Sturmian bounds for Li₄H₄¹⁵⁺ as a piece of the simple cubic lattice

Nuclei 1–8, of charges 3, 1, 1, 3, 1, 3, 3, 1, are fixed at (0,1,0), (0,1,1), (1,0,0), (1,0,1), (1,1,1), (1,2,1), (2,1,0) and (2,1,1), in units of 0.5. An electron in ℝ³, at distances r₁, …, r₈ from them, has H = −½Δ − 3/r₁ − 1/r₂ − 1/r₃ − 3/r₄ − 1/r₅ − 3/r₆ − 3/r₇ − 1/r₈ in atomic units. We enclose its ground energy E.

Bounds are rounded outwards (lower ones down, upper ones up), and the ratios Mv/v up for E's lower bound and down for its upper one. Gaps and percentages of −E come from the printed bounds.

The point group Cs makes the sites within {1,7} and {2,8} equivalent. The table gives the distances Rᵢⱼ, the potential of the other charges Zⱼ, and ⟨H⟩ (rounded up) in each nucleus's own 1s orbital. Distances, overlaps and matrices are shown rounded, but used unrounded.
site | to 1 | to 2 | to 3 | to 4 | to 5 | to 6 | to 7 | to 8 | Σ Zⱼ/Rᵢⱼ | 1s energy
1 | 0 | 0.5 | 0.707 | 0.866 | 0.707 | 0.866 | 1 | 1.12 | 15.7 | −19.6
2 | 0.5 | 0 | 0.866 | 0.707 | 0.5 | 0.707 | 1.12 | 1 | 21.3 | −12.6
3 | 0.707 | 0.866 | 0 | 0.5 | 0.707 | 1.12 | 0.707 | 0.866 | 20.9 | −12.6
4 | 0.866 | 0.707 | 0.5 | 0 | 0.5 | 1 | 0.866 | 0.707 | 16.8 | −20.4
5 | 0.707 | 0.5 | 0.707 | 0.5 | 0 | 0.5 | 0.707 | 0.5 | 25.9 | −13.4
6 | 0.866 | 0.707 | 1.12 | 1 | 0.5 | 0 | 0.866 | 0.707 | 15.7 | −19.6
Site 4 gives E ≤ −20.4, and merging all 16 units of charge gives E ≥ −128.

In the inner product of −½Δ + k²/2, k/rᵢ = Σₙ Pᵢₙ/n, where Pᵢₙ projects on the n² Sturmians of shell n about site i (hydrogen orbitals, all with exponent k). So H ≥ −k²/2 exactly when K = Σ ZᵢPᵢₙ/n is at most k (Birman–Schwinger). Past shell N, replacing 1/n by 1/(N+1) raises K and gives a lower bound on E, while replacing it by 0 gives an upper bound. As Σₙ Pᵢₙ = 1, either leaves a finite matrix.

For N = 1, K ≤ 8 + ½Σ ZᵢPᵢ₁, and that sum's nonzero eigenvalues are those of Mᵢⱼ = S(Rᵢⱼ)Zⱼ, with the overlap S(R) = (1+kR)e^(−kR). For a positive v, the top one lies between the least and greatest (Mv)ᵢ/vᵢ (Collatz–Wielandt). At k = 9.6, S(0.5) = 0.048, S(0.707) = 0.0088, S(0.866) = 0.0023, S(1) = 0.00072 and the rest are under 0.0005. Here are M, with its columns summed over equivalent sites, and a v:
M | 1,7 | 2,8 | 3 | 4 | 5 | 6 | v | Mv/v
1 | 3.002 | 0.048 | 0.009 | 0.007 | 0.009 | 0.007 | 1 | 3.082
2 | 0.144 | 1.001 | 0.002 | 0.026 | 0.048 | 0.026 | 1 | 1.248
3 | 0.053 | 0.005 | 1 | 0.143 | 0.009 | 0.001 | 1 | 1.210
4 | 0.014 | 0.018 | 0.048 | 3 | 0.048 | 0.002 | 1 | 3.129
5 | 0.053 | 0.095 | 0.009 | 0.143 | 1 | 0.143 | 1 | 1.444
6 | 0.014 | 0.018 | <0.001 | 0.002 | 0.048 | 3 | 1 | 3.082
So K ≤ 8 + 3.129/2 ≤ 9.6, and E ≥ −46.08.
For the upper bound, K ≥ Σ ZᵢPᵢ₁. At k = 4.4, S(0.5) = 0.355, S(0.707) = 0.183, S(0.866) = 0.106, S(1) = 0.066 and S(1.12) = 0.043. Here are M, with its columns summed over equivalent sites, and a v:
M | 1,7 | 2,8 | 3 | 4 | 5 | 6 | v | Mv/v
1 | 3.199 | 0.398 | 0.183 | 0.319 | 0.183 | 0.319 | 3 | 4.408
2 | 1.193 | 1.066 | 0.106 | 0.549 | 0.355 | 0.549 | 2 | 5.142
3 | 1.099 | 0.213 | 1 | 1.064 | 0.183 | 0.130 | 2 | 4.926
4 | 0.639 | 0.366 | 0.355 | 3 | 0.355 | 0.199 | 3 | 4.672
5 | 1.099 | 0.709 | 0.183 | 1.064 | 1 | 1.064 | 3 | 4.821
6 | 0.639 | 0.366 | 0.043 | 0.199 | 0.355 | 3 | 3 | 4.465
So K reaches 4.408 ≥ 4.4, and E ≤ −9.68.

More shells, with k tuned, give these bounds in interval arithmetic. Only functions invariant under Cs are needed, as the ground state is positive.
N | functions | tail 16/(N+1) | lower | upper | gap/(−E) | time
1 | 6 | 8 | −45.3 | −10.0 | 147% | 60 ms
2 | 26 | 16/3 | −28.5 | −16.0 | 52% | 60 ms
3 | 68 | 4 | −24.9 | −21.0 | 16% | 50 ms
4 | 140 | 16/5 | −24.36 | −23.46 | 3.7% | 0.1 s
6 | 406 | 16/7 | −24.18 | −23.97 | 0.87% | 0.3 s
8 | 888 | 16/9 | −24.135 | −24.050 | 0.35% | 1.4 s
10 | 1650 | 16/11 | −24.121 | −24.076 | 0.19% | 4.8 s
From N = 6 to 10 the gap falls like N^−3.0. The upper bound passes site 4's −20.4 by N = 3. An uncertified Ritz calculation in 416 Gaussians gives −24.103.

A cut only misprices the weight beyond it. Here, uncertified, are the N = 10 trial state's weights ⟨Pᵢₙ⟩ in percent, the Gaussians' ⟨1/rᵢ⟩ = −∂E/∂Zᵢ, and the same derivative of the N = 2 lower bound.
site | n=1 | 2 | 3 | 4 | 5 | n>5 | ⟨1/rᵢ⟩ | at N=2
1 | 10.3 | 21.7 | 33.3 | 25.5 | 6.1 | 3.1 | 1.69 | 3.01
2 | 8.5 | 29.7 | 37.3 | 17.7 | 3.8 | 3.0 | 1.73 | 2.38
3 | 8.0 | 29.2 | 38.3 | 17.8 | 3.7 | 3.0 | 1.71 | 2.40
4 | 19.0 | 29.7 | 31.1 | 15.5 | 2.3 | 2.4 | 2.05 | 3.77
5 | 30.0 | 45.1 | 20.1 | 2.0 | 1.6 | 1.2 | 2.52 | 2.70
6 | 10.9 | 22.6 | 33.2 | 23.9 | 5.9 | 3.5 | 1.72 | 2.98
So ⟨−½Δ⟩ ≈ −24.10 + 6×1.69 + 2×1.73 + 1.71 + 3×2.05 + 2.52 + 3×1.72 ≈ 5.0. Cutting only some sites from 8 shells to 2 drops the lower bound from −24.14 to −25.33 for {1,7} (4.9% of −E), −24.71 for {6} (2.4%), −24.49 for {4} (1.5%), −24.38 for {2,8} (1.0%), −24.26 for {3} (0.50%) and −24.17 for {5} (0.12%).

Changing the charge of {5}, at N = 8:
charge | E
0.25 | [−22.340, −22.248]
0.5 | [−22.919, −22.830]
0.75 | [−23.517, −23.430]
1 | [−24.135, −24.050]
1.25 | [−24.775, −24.692]
1.5 | [−25.439, −25.357]
E is concave in it, with slope −⟨1/r₅⟩. So the chords from 1 to 0.25 and 1.5 prove 2.2 ≤ ⟨1/r₅⟩ ≤ 2.78.